Nine impenetrable particles of unequal masses

Point particles of masses 1, 4, 4, 2, 2, 2, 4, 4 and 1 keep that order in a hard box of length 1. H = −Σ(1/mᵢ)∂ᵢ², and ψ vanishes at every contact, so this is a billiard in a 9-simplex. Bound its ground energy E, in units of π².

Bounds are rounded outwards (lower ones down, upper ones up). Percentages come from the printed bounds.

Equal masses m are free fermions with E = 285/m, and adding mass lowers E, so 285/4 ≤ E ≤ 285.

Let s₀, …, s₉ be the gaps. Their product φ is positive, and its local energy Hφ/φ, whose minimum is a lower bound (Barta), is 2/(s₀s₁) + 1/(2s₁s₂) + 1/(2s₂s₃) + 1/(s₃s₄) + 1/(s₄s₅) + 1/(s₅s₆) + 1/(2s₆s₇) + 1/(2s₇s₈) + 2/(s₈s₉). Apply AM–GM with the weights (8, 3, 3, 5, 4, 5, 3, 3, 8)/42. The resulting monomial is least at s = (8, 11, 6, 8, 9, 9, 8, 6, 11, 8)/84, so π²E ≥ 8×42³/(6¹²·8⁵²·9¹⁸·10¹⁰·11²²·12¹²)^(1/42), or E ≥ 86.53.

Dropping the kinetic energy of every (k + 1)-th particle turns it into a wall that may stand anywhere. A block between walls costs e/length², and by Hölder the blocks together cost at least (Σ∛e)³. Unequal blocks are triangles and tetrahedra, certified by finite elements. Their e and all cube roots are rounded down.

k | frozen particles | blocks' masses and e | cost
1 | 1, 3, 5, 7, 9 | (4) 1/4; (2) 1/2; (2) 1/2; (4) 1/4 | (0.629 + 0.793 + 0.793 + 0.629)³ ≥ 23.00
1 | 2, 4, 6, 8 | (1) 1; (4) 1/4; (2) 1/2; (4) 1/4; (1) 1 | (1 + 0.629 + 0.793 + 0.629 + 1)³ ≥ 66.47
2 | 1, 4, 7 | (4, 4) 5/4; (2, 2) 5/2; (4, 1) 2.812 | (1.077 + 1.357 + 1.411)³ ≥ 56.84
2 | 2, 5, 8 | (1) 1; (4, 2) 1.821; (2, 4) 1.821; (1) 1 | (1 + 1.221 + 1.221 + 1)³ ≥ 87.64
2 | 3, 6, 9 | (1, 4) 2.812; (2, 2) 5/2; (4, 4) 5/4 | (1.411 + 1.357 + 1.077)³ ≥ 56.84
3 | 1, 5, 9 | (4, 4, 2) 4.581; (2, 4, 4) 4.581 | (1.660 + 1.660)³ ≥ 36.59
3 | 2, 6 | (1) 1; (4, 2, 2) 5.629; (4, 4, 1) 6.327 | (1 + 1.778 + 1.849)³ ≥ 99.06
3 | 3, 7 | (1, 4) 2.812; (2, 2, 2) 7; (4, 1) 2.812 | (1.411 + 1.912 + 1.411)³ ≥ 106.0
3 | 4, 8 | (1, 4, 4) 6.327; (2, 2, 4) 5.629; (1) 1 | (1.849 + 1.778 + 1)³ ≥ 99.06

Each particle moves in k of its k + 1 rows, so E ≥ 23.00 + 66.47 ≥ 89.47, E ≥ (56.84 + 87.64 + 56.84)/2 ≥ 100.6 and E ≥ (36.59 + 99.06 + 106.0 + 99.06)/3 ≥ 113.5. From above, try Πsᵃ, with a power a for each gap.

gap | adjacent Σ1/m | a | Σ(1/m)/(2a − 1) | mean s
s₀ | 1 | 3/2 | 1/2 | 4/40 = 0.100
s₁ | 1 + 1/4 = 5/4 | 7/4 | 1/2 | 4.5/40 = 0.113
s₂ | 1/4 + 1/4 = 1/2 | 5/4 | 1/3 | 3.5/40 = 0.088
s₃ | 1/4 + 1/2 = 3/4 | 3/2 | 3/8 | 4/40 = 0.100
s₄ | 1/2 + 1/2 = 1 | 3/2 | 1/2 | 4/40 = 0.100
s₅ | 1/2 + 1/2 = 1 | 3/2 | 1/2 | 4/40 = 0.100
s₆ | 1/2 + 1/4 = 3/4 | 3/2 | 3/8 | 4/40 = 0.100
s₇ | 1/4 + 1/4 = 1/2 | 5/4 | 1/3 | 3.5/40 = 0.088
s₈ | 1/4 + 1 = 5/4 | 7/4 | 1/2 | 4.5/40 = 0.113
s₉ | 1 | 3/2 | 1/2 | 4/40 = 0.100

With Σ(2a + 1) = 40 and the fourth column's sum, Dirichlet's integral gives π²E ≤ 39×38×(53/12)/4. A polynomial factor improves on it:

degree | terms | E ≤ | excess over 113.5 | time
0 | 1 | 165.8 | 46% | 8 ms
1 | 10 | 164.8 | 45% | 9 ms
2 | 55 | 150.8 | 33% | 20 ms
3 | 220 | 148.0 | 30% | 0.1 s

So 113.5 ≤ E ≤ 148.0, where the lower bound is that of k = 3. The last trial state has the mean gaps (0.102, 0.112, 0.084, 0.097, 0.105, 0.105, 0.097, 0.084, 0.112, 0.102).